A sum of squares for the XY model in a field on an open chain of four sites

Each site has a spin ½ with Pauli matrices X, Y, Z, and a string is a product of these. Enclose the lowest eigenvalue E₀ of
  (a) H = 4X₁X₂ + X₂X₃ + 4X₃X₄ + 3Y₁Y₂ + 2Y₂Y₃ + 3Y₃Y₄ − 2Z₁ − 2Z₂ − 2Z₃ − 2Z₄
  (b) H = 2X₁X₂ + X₂X₃ + 2X₃X₄ + 2Y₁Y₂ + 3Y₂Y₃ + 2Y₃Y₄ − 2Z₁ − 2Z₂ − 2Z₃ − 2Z₄

Bounds are rounded outwards (lower ones down, upper ones up). Unless stated otherwise, percentages come from the rounded numbers as printed.

(a) Giving each term its own lowest eigenvalue, E₀ ≥ −25. The aim is to write the energy as a constant plus squares A†A, whose means cannot be negative. H is unchanged by the site permutation (1 4)(2 3). Average the ground state over the group that this generates, and write ≃ between operators that then have equal means. Then H ≃ 8X₁X₂ + X₂X₃ + 6Y₁Y₂ + 2Y₂Y₃ − 4Z₁ − 4Z₂. In A†A, two strings with real coefficients leave a cross term only if they commute, and a relative factor i reverses that. Take
  A₁ = 4 + 4Y₃Y₄ − 8Z₃ + 2iY₂X₃ − 8iY₃X₄ − iY₁Z₂X₃
    A₁†A₁ = 165 + 32Y₃Y₄ − 64Z₃ + 16Y₂Z₃Y₄ − 64Z₄ − 8Y₁Z₂Z₃Y₄ + 32Y₂Y₃ + 128X₃X₄ − 16Y₁Z₂Y₃ ≃ 165 + 32Y₁Y₂ − 64Z₂ − 64Z₁ − 8Y₁Z₂Z₃Y₄ + 32Y₂Y₃ + 128X₁X₂
  A₂ = 2 + 6X₂X₃ + Y₃Y₄ + 6iY₁Z₂X₃
    A₂†A₂ = 77 + 24X₂X₃ + 4Y₃Y₄ + 72Y₁Y₂ + 12Y₁Z₂Z₃Y₄ ≃ 77 + 24X₂X₃ + 76Y₁Y₂ + 12Y₁Z₂Z₃Y₄
Let W = 3A₁†A₁ + 2A₂†A₂, and compare it with the energy term by term:
operator | coefficient in W | in 48H
X₁X₂ | 3·128 = 384 | 384
X₂X₃ | 2·24 = 48 | 48
Y₁Y₂ | 3·32 + 2·76 = 248 | 288
Y₂Y₃ | 3·32 = 96 | 96
Z₁ | 3·(−64) = −192 | −192
Z₂ | 3·(−64) = −192 | −192
Y₁Z₂Z₃Y₄ | 3·(−8) + 2·12 = 0 | 0
1 | 3·165 + 2·77 = 649 | 0
So 48H ≃ W − 649 + 40Y₁Y₂. As ⟨W⟩ ≥ 0 and no string's mean exceeds 1 in size, E₀ ≥ (−649 − 40)/48 = −689/48 ≥ −14.3542.

For an upper bound, start from the state with X₁X₂ = Y₁Y₂ = X₃X₄ = Y₃Y₄ = −1. With c = cos θ and s = sin θ, U = exp(iθG/2) has U†PU = cP + i·sPG if P anticommutes with G. Apply U for
  G = X₁Z₂Y₃, c₁ = 24/25, s₁ = −7/25
Only products of the fixed strings have nonzero means in the starting state, so ⟨X₁X₂⟩ = ⟨X₃X₄⟩ = −c₁ = −24/25, ⟨X₂X₃⟩ = ⟨Z₁⟩ = ⟨Z₂⟩ = ⟨Z₃⟩ = ⟨Z₄⟩ = 0, ⟨Y₁Y₂⟩ = ⟨Y₃Y₄⟩ = −1, ⟨Y₂Y₃⟩ = s₁ = −7/25. This gives ⟨H⟩ = 4·(−24/25) + 4·(−24/25) + 3·(−1) + 2·(−7/25) + 3·(−1) = −14.24.

Hence −14.3542 ≤ E₀ ≤ −14.24, a gap of 0.80% of the trial energy's depth below the spectrum's mean (at 0). Numerically (uncertified) E₀ ≈ −14.3342, so the upper bound has 82% of the slack. Of the unrounded lower bound's slack in the ground state, in shares rounded to add up, the squares in turn hold 32%, 23%, and the leftover terms 45%.

(b) Term by term, E₀ ≥ −20. Average as before. Then H ≃ 4X₁X₂ + X₂X₃ + 4Y₁Y₂ + 3Y₂Y₃ − 4Z₁ − 4Z₂. Take
  A₁ = 3 + 2Y₁Y₂ − 8Z₂ − 4iX₁Y₂ + 6iX₂Y₃ − 3iX₂Z₃Y₄
    A₁†A₁ = 138 + 12Y₁Y₂ − 48Z₂ − 16Z₁ + 24Y₁Z₂Y₃ − 12Y₁Z₂Z₃Y₄ + 64X₁X₂ + 96Y₂Y₃ − 48Y₂Z₃Y₄ ≃ 138 + 12Y₁Y₂ − 48Z₂ − 16Z₁ − 24Y₁Z₂Y₃ − 12Y₁Z₂Z₃Y₄ + 64X₁X₂ + 96Y₂Y₃
  A₂ = 3 + 3X₂X₃ + 2Y₁Y₂ − 2Z₂ + 2iX₂Y₃ + 2iX₂Z₃Y₄
    A₂†A₂ = 34 + 18X₂X₃ + 12Y₁Y₂ − 12Z₂ − 12Z₃ + 12Y₃Y₄ + 8Y₁Z₂Y₃ + 8Y₁Z₂Z₃Y₄ + 8Y₂Y₃ + 8Y₂Z₃Y₄ ≃ 34 + 18X₂X₃ + 24Y₁Y₂ − 24Z₂ + 16Y₁Z₂Y₃ + 8Y₁Z₂Z₃Y₄ + 8Y₂Y₃
  A₃ = 5Y₃Y₄ + 8Z₃ − 6iX₃Y₄ − 8Z₃Z₄
    A₃†A₃ = 189 − 60Z₃ + 80X₃X₄ + 96Y₃Y₄ − 128Z₄ ≃ 189 − 60Z₂ + 80X₁X₂ + 96Y₁Y₂ − 128Z₁
Let W = 2A₁†A₁ + 3A₂†A₂ + 2A₃†A₃:
operator | in W | in 72H
X₁X₂ | 2·64 + 2·80 = 288 | 288
X₂X₃ | 3·18 = 54 | 72
Y₁Y₂ | 2·12 + 3·24 + 2·96 = 288 | 288
Y₂Y₃ | 2·96 + 3·8 = 216 | 216
Z₁ | 2·(−16) + 2·(−128) = −288 | −288
Z₂ | 2·(−48) + 3·(−24) + 2·(−60) = −288 | −288
Y₁Z₂Y₃ | 2·(−24) + 3·16 = 0 | 0
Y₁Z₂Z₃Y₄ | 2·(−12) + 3·8 = 0 | 0
1 | 2·138 + 3·34 + 2·189 = 756 | 0
So 72H ≃ W − 756 + 18X₂X₃. Thus E₀ ≥ (−756 − 18)/72 = −43/4 = −10.75.

For an upper bound, take these blocks side by side (unnormalized, with Z = 1 on ↑):
  5|↑↑⟩ − 4i|↑↓⟩ + 3i|↓↑⟩ + |↓↓⟩ on sites 1 and 2, with ⟨Z₁⟩ = 31/51, ⟨X₂⟩ = 0, ⟨Y₂⟩ = −46/51, ⟨Z₂⟩ = 1/3, ⟨X₁X₂⟩ = −14/51, ⟨Y₁Y₂⟩ = −2/3
  5|↑↑⟩ − 3i|↑↓⟩ + 4i|↓↑⟩ + |↓↓⟩ on sites 3 and 4, with ⟨X₃⟩ = 0, ⟨Y₃⟩ = 46/51, ⟨Z₃⟩ = 1/3, ⟨Z₄⟩ = 31/51, ⟨X₃X₄⟩ = −14/51, ⟨Y₃Y₄⟩ = −2/3
A term's mean is the product of its parts' means in the blocks. This gives ⟨H⟩ = 2·(−14/51) + 2·(−14/51) + 2·(−2/3) + 3·(−46/51)·(46/51) + 2·(−2/3) − 2·(31/51) − 2·(1/3) − 2·(1/3) − 2·(31/51) = −8644/867 ≤ −9.9700.

Hence −10.75 ≤ E₀ ≤ −9.9700, a gap of 7.8% of the trial energy's depth below the spectrum's mean (at 0). Numerically E₀ ≈ −10.5590, so the upper bound has 76% of the slack. The squares hold 8%, 27%, 15%, and the leftover terms 50%.